Three bosons in a double well, in one dimension

Three bosons (ħ = m = 1) move in the continuum on the whole line, in the potential v(x) = −6.5 exp(−(x + 1)²) − 6 exp(−(x − 1)²). They have the softened dipolar repulsion w(r) = 0.5/(r² + 0.5625)^(3/2). E is the lowest level, and E′ the second level.

Bounds, including those on v, orbital energies and Onsager's cost, are rounded outwards (lower ones down, upper ones up). Gaps come from the printed numbers.

Cutting the line at ±5 with Neumann conditions can only lower E, and v ≥ −0.001 outside. With one, two or three particles out there, their repulsion dropped and the rest bounded as below, the energy is at least −10.245 − 0.001 = −10.246, −5.345 − 2 × 0.001 = −5.347 or −3 × 0.001 = −0.003. So a lower bound for |x| < 5 holds on the whole line, up to −10.246.

Inside the cuts, orbitals 1 to 3 have energies of at least −5.345, −4.679, −2.903. Dropping w gives E ≥ −3 × 5.345 = −16.035.

Onsager: w is positive definite, so the three particles with countercharges 1.2 and 0.9 at −1 and 1 have energy ≥ 0, self-terms included. In place of their repulsion, v gains 1.2w(|x + 1|) + 0.9w(|x − 1|), at a cost of ½(3 + 1.2² + 0.9²)w(0) + 1.08w(2) ≤ 3.167. The new levels inside the cuts give E ≥ −3 × 4.374 − 3.167 = −16.289, worse than dropping w.

A preliminary trial state gives E ≤ −14.73. Bazley's inequality w ≥ P[P(w + c)⁻¹P]⁻¹P − c holds for any projection P and shift c > 0. If P keeps the orbital products with energy under the cutoff −14.73 + 3c, all others stay at or above −14.73, and a finite matrix gives the bound. Projected singly, the pairs in the orbitals (1,1,1), even or odd under exchange, would trade means for harmonic means:
pair | number | ⟨w⟩ | 1/⟨1/(w + 0.7)⟩ − 0.7
(1,1) even | 3 | 0.547 | 0.423
First order is about −16.035 + 3 × 0.547 ≈ −14.394. The cutoff −12.63 keeps six states and gives −14.817. The best trial state's main configurations in the first eight orbitals have these uncertified weights.
orbitals | energy | in that matrix's lowest state | in the best trial state
(1,1,1) | −3 × 5.345 = −16.035 | 0.7919 | 0.7700
(1,1,2) | −2 × 5.345 − 4.679 = −15.369 | 0.1599 | 0.1716
(1,2,2) | −5.345 − 2 × 4.679 = −14.703 | 0.0353 | 0.0392
(1,1,3) | −2 × 5.345 − 2.903 = −13.593 | 0.0112 | 0.0141
(1,3,3) | −5.345 − 2 × 2.903 = −11.151 | left out | 0.0013
(2,2,2) | −3 × 4.679 = −14.037 | 0.0011 | 0.0013
(1,2,3) | −5.345 − 4.679 − 2.903 = −12.927 | 0.0006 | 0.0007
all others | – | under 0.0005 | 0.0018

Rayleigh–Ritz with walls at ±5 gives upper bounds, and gaps are relative to w's effect, 1.30.
c | cutoff | Neumann states | lower | upper | gap | time
0.7 | −12.63 | 6 | −14.82 | −14.71 | 8.5% | 20 ms
1.5 | −10.23 | 16 | −14.753 | −14.725 | 2.2% | 20 ms
3 | −5.73 | 62 | −14.7368 | −14.7310 | 0.45% | 30 ms
5 | 0.27 | 232 | −14.7335 | −14.7321 | 0.11% | 50 ms
10 | 15.27 | 1043 | −14.732586 | −14.732500 | 0.0066% | 0.43 s
So −14.732586 ≤ E ≤ −14.732500. The trial state has ⟨Σw⟩ ≈ 1.08 and largest natural occupations 2.8287, 0.1648, 0.0057, 0.0006, with 1.77 and 1.23 particles nearest to x = −1 and 1.

The same method encloses the other states.
state | bound without w (inside the cuts) | main orbitals and weight | lower | upper | minus E
second level | −15.369 | (1,1,2), 63% | −13.80470 | −13.80457 | [0.927800, 0.928016]
third level | −14.703 | (1,2,2), 62% | −13.22699 | −13.22681 | [1.505510, 1.505776]

Other repulsions give:
w | E | E′ − E
0.05/(r² + 0.5625)^(3/2) | [−15.87409, −15.87407] | [0.67123, 0.67127]
0.125/(r² + 0.5625)^(3/2) | [−15.65040, −15.65035] | [0.69610, 0.69623]
0.25/(r² + 0.5625)^(3/2) | [−15.31384, −15.31370] | [0.77023, 0.77061]
0.75/(r² + 0.5625)^(3/2) | [−14.22163, −14.22103] | [1.00623, 1.00766]